The one-dimensional soft-Coulomb model of H₄²⁺

Two electrons on a continuous line repel by w(r) = 1/√(r² + 1), in atomic units. Fixed nuclei of charges 1, 1, 1 and 1 at x = −6, −2, 2 and 6 attract each with v(x) = −1/√((x + 6)² + 1) − 1/√((x + 2)² + 1) − 1/√((x − 2)² + 1) − 1/√((x − 6)² + 1). E is the lowest singlet, and E′ the lowest triplet. Nuclear repulsion is not included.

Bounds, including those on v, orbital energies and Onsager's cost, are rounded outwards (lower ones down, upper ones up). Gaps come from the printed numbers.

Cutting the line at ±13 with Neumann conditions can only lower E, and v ≥ −0.352 outside. With one or two electrons out there, their repulsion dropped and the rest bounded as below, the energy is at least −1.365 − 0.352 = −1.717 or −2 × 0.352 = −0.704. So a lower bound for |x| < 13 holds on the whole line, up to −1.717.

At the nuclei, v(2) = −1/√65 − 1/√17 − 1 − 1/√17 = −1.609 and v(6) = −1/√145 − 1/√65 − 1/√17 − 1 = −1.450. Inside the cuts, orbitals 1 to 5 have energies of at least −1.365, −1.277, −1.147, −1.100, −0.854. Dropping w gives E ≥ −2 × 1.365 = −2.730.

Onsager: w is positive definite, so the two electrons with countercharges 0.3, 0.5, 0.5 and 0.3 at −6, −2, 2 and 6 have energy ≥ 0, self-terms included. In place of their repulsion, v becomes −0.7/√((x + 6)² + 1) − 0.5/√((x + 2)² + 1) − 0.5/√((x − 2)² + 1) − 0.7/√((x − 6)² + 1), at a cost of ½(2 + 0.3² + 0.5² + 0.5² + 0.3²)w(0) + 0.55w(4) + 0.3w(8) + 0.09w(12) ≤ 1.519. The new levels inside the cuts give E ≥ −2 × 0.761 − 1.519 = −3.041, worse than dropping w.

A preliminary trial state gives E ≤ −2.43. Bazley's inequality w ≥ P[P(w + c)⁻¹P]⁻¹P − c holds for any projection P and shift c > 0. If P keeps the orbital products with energy under the cutoff −2.43 + c, all others stay at or above −2.43, and a finite matrix gives the bound. For the orbitals (1,1) alone, ⟨w⟩ ≈ 0.484 would become 1/1.696 − 0.2 ≈ 0.390 at c = 0.2. The cutoff −2.23 keeps nine singlets and gives −2.441. The final trial state's main configurations in the first eight orbitals have these uncertified weights.
orbitals | energy | in that matrix's lowest state | in the final trial state
(1,1) | −2 × 1.365 = −2.730 | 0.4815 | 0.4784
(2,2) | −2 × 1.277 = −2.554 | 0.3031 | 0.3036
(1,3) | −1.365 − 1.147 = −2.512 | 0.2088 | 0.2097
(2,4) | −1.277 − 1.100 = −2.377 | 0.0065 | 0.0067
(1,5) | −1.365 − 0.854 = −2.219 | left out | 0.0013
all others | – | 0.0001 | 0.0003

Rayleigh–Ritz with walls at ±13 gives upper bounds, and gaps are relative to w's effect, 0.290.
c | cutoff | Neumann states | lower | upper | gap | time
0.2 | −2.23 | 9 | −2.4402 | −2.4389 | 0.45% | 30 ms
0.7 | −1.73 | 22 | −2.439973 | −2.439878 | 0.033% | 30 ms
1.5 | −0.93 | 62 | −2.439957 | −2.439944 | 0.0045% | 30 ms
At the fixed cutoff −1.73, c = 0.035 gives −2.440099, c = 0.35 gives −2.440008, c = 0.7 gives −2.439973 and c = 0.77 gives only the omitted states' −1.73 − 0.77 = −2.5. Altogether −2.439957 ≤ E ≤ −2.439944.

The same method encloses the other state.
state | bound without w (inside the cuts) | main orbitals and weight | lower | upper | minus E
lowest triplet | −2.642 | (1,2), 85% | −2.4359400 | −2.4359351 | [0.0040040, 0.0040219]

Moving the four nuclei gives:
spacings | nuclear repulsion | that plus E | E′ − E
3, 3, 3 | 3w(3) + 2w(6) + w(9) = 1.3879 | [−1.43462, −1.43460] | [0.01584, 0.01586]
3.5, 3.5, 3.5 | 3w(3.5) + 2w(7) + w(10.5) = 1.2018 | [−1.40873, −1.40871] | [0.00778, 0.00780]
4, 4, 4 | 3w(4) + 2w(8) + w(12) = 1.0587218 | [−1.381236, −1.381222] | [0.0040040, 0.0040219]
4.5, 4.5, 4.5 | 3w(4.5) + 2w(9) + w(13.5) = 0.9455 | [−1.35660, −1.35659] | [0.00213, 0.00215]
5.5, 5.5, 5.5 | 3w(5.5) + 2w(11) + w(16.5) = 0.7782 | [−1.32249, −1.32248] | [0.00061, 0.00063]
The total rises at each step outwards.